Thermal magnetization of the spin-½ Ising antiferromagnet in a tilted field on the chain at T = 4

The infinite chain has a site at each integer. Bonds join sites that differ by 1. Each site has Pauli matrices X, Y, Z, and H is the sum of ZᵢZⱼ over bonds and −Xᵢ − 2 Zᵢ over sites. Bound ⟨Z₁⟩, where spin 1 is on the site at 0, in any equilibrium state at temperature T = 4 that has all of H's symmetries.

Bounds are rounded outwards (lower ones down, upper ones up), unless marked "about". Gaps come from the printed numbers.

In equilibrium no local operator a can lower the free energy, which gives the energy–entropy balance ⟨a†[H,a]⟩/T ≥ ⟨a†a⟩ ln(⟨a†a⟩/⟨aa†⟩). The right side is convex, and so at least its tangent (1 + t)⟨a†a⟩ − c⟨aa†⟩ whenever c ≥ eᵗ.

Let spins 2, 3 and 4 be those at positions 1, −1 and 2. Then [H, X₁] = 2iY₁Z₂ + 2iY₁Z₃ − 4iY₁ and [H, Z₁] = 2iY₁, and so on. Symmetry, with complex conjugation, reduces the averages needed below to m₁ = ⟨Z₁⟩, m₂ = ⟨Z₁Z₂⟩, m₃ = ⟨X₁⟩, m₄ = ⟨Z₁Z₂Z₃⟩, m₅ = ⟨Z₂Z₃⟩, m₆ = ⟨X₁Z₂⟩ and m₇ = ⟨X₁X₂⟩. Each inequality is scaled to whole numbers.

For a lower bound:
a = X₂ + iY₂ + Z₁X₂ + iZ₁Y₂ has ⟨a†a⟩ = 4 − 4m₂, ⟨aa†⟩ = 4 + 8m₁ + 4m₂ and ⟨a†[H,a]⟩ = −8 + 8m₁ + 8m₃ − 8m₄ + 8m₅, and with t = −1/8, c = 23/26 gives −51 + 236m₁ + 183m₂ + 52m₃ − 52m₄ + 52m₅ ≥ 0.
a = −iY₂ − Z₂ − iZ₁Y₂ − Z₁Z₂ has ⟨a†a⟩ = 4 + 4m₁ + 4m₃ + 4m₆, ⟨aa†⟩ = 4 + 4m₁ − 4m₃ − 4m₆ and ⟨a†[H,a]⟩ = 8 + 12m₁ + 12m₃ − 4m₄ + 8m₆ + 4m₇, and with t = 1/2, c = 5/3 gives 8 + 11m₁ − 29m₃ − 3m₄ − 32m₆ + 3m₇ ≥ 0.
a = X₂ + iY₂ − Z₁X₂ − iZ₁Y₂ has ⟨a†a⟩ = 4 − 8m₁ + 4m₂, ⟨aa†⟩ = 4 − 4m₂ and ⟨a†[H,a]⟩ = −24 + 56m₁ − 32m₂ + 8m₃ + 8m₄ − 8m₅ − 8m₆, and with t = −1, c = 3/8 gives −9 + 28m₁ − 19m₂ + 4m₃ + 4m₄ − 4m₅ − 4m₆ ≥ 0.
a = X₁X₂ + iX₁Y₂ + iY₁X₂ − Y₁Y₂ has ⟨a†a⟩ = 4 − 8m₁ + 4m₂, ⟨aa†⟩ = 4 + 8m₁ + 4m₂ and ⟨a†[H,a]⟩ = −32 + 80m₁ − 48m₂ + 8m₃ + 16m₄ − 16m₅ − 8m₆, and with t = −1, c = 3/8 gives −13 + 46m₁ − 21m₂ + 4m₃ + 8m₄ − 8m₅ − 4m₆ ≥ 0.
Stationarity, ⟨[H, Y₂]⟩ = 0, gives m₁ − 2m₃ + 2m₆ = 0.
Added with weights 4, 3, 22, 15, 127, these make −573 + 2410m₁ − m₂ + 15m₃ − 9m₄ + 10m₆ + 9m₇ ≥ 0. As no m exceeds 1 in size, m₁ ≥ 529/2410, about 0.220.

For an upper bound:
a = X₂ − iY₂ has ⟨a†a⟩ = 2 + 2m₁, ⟨aa†⟩ = 2 − 2m₁ and ⟨a†[H,a]⟩ = 8 − 8m₂ + 2m₃, and with t = 1, c = 11/4 gives 7 − 19m₁ − 4m₂ + m₃ ≥ 0.
The positive operator (1 − Z₃)(1 − Z₁) gives 1 − 2m₁ + m₂ ≥ 0.
Added with weights 1, 4, these make 11 − 27m₁ + m₃ ≥ 0. As no m exceeds 1 in size, m₁ ≤ 4/9.

Imposing this for every a on k connected sites, at 12 equally spaced t up to ±1.375, with stationarity and positive density matrices on k + 1 sites, is a semidefinite program. Gaps are relative to a 14-site cluster's uncertified 0.30.
k | shapes of k sites | unknown averages | m₁ ≥ | m₁ ≤ | gap | time
1 | 1 | 6 | 0.014 | 0.400 | 129% | 0.06 s
2 | 1 | 20 | 0.258 | 0.331 | 24% | 0.3 s
3 | 1 | 63 | 0.285 | 0.311 | 8.7% | 1 s

At k = 3, the range is [−0.969, 0.556] without the balance inequalities, [0.285, 0.429] with only the negative t, [0.224, 0.312] with only the positive t, and [0.284, 0.314] with four t up to ±1.125. Leaving out stationarity gives [0.276, 0.321]. At other temperatures, with the t spaced to suit, it is [0.108, 0.111] at T = 16, [0.187, 0.198] at T = 8, [0.361, 0.414] at T = 2 and [0.402, 0.480] at T = 1.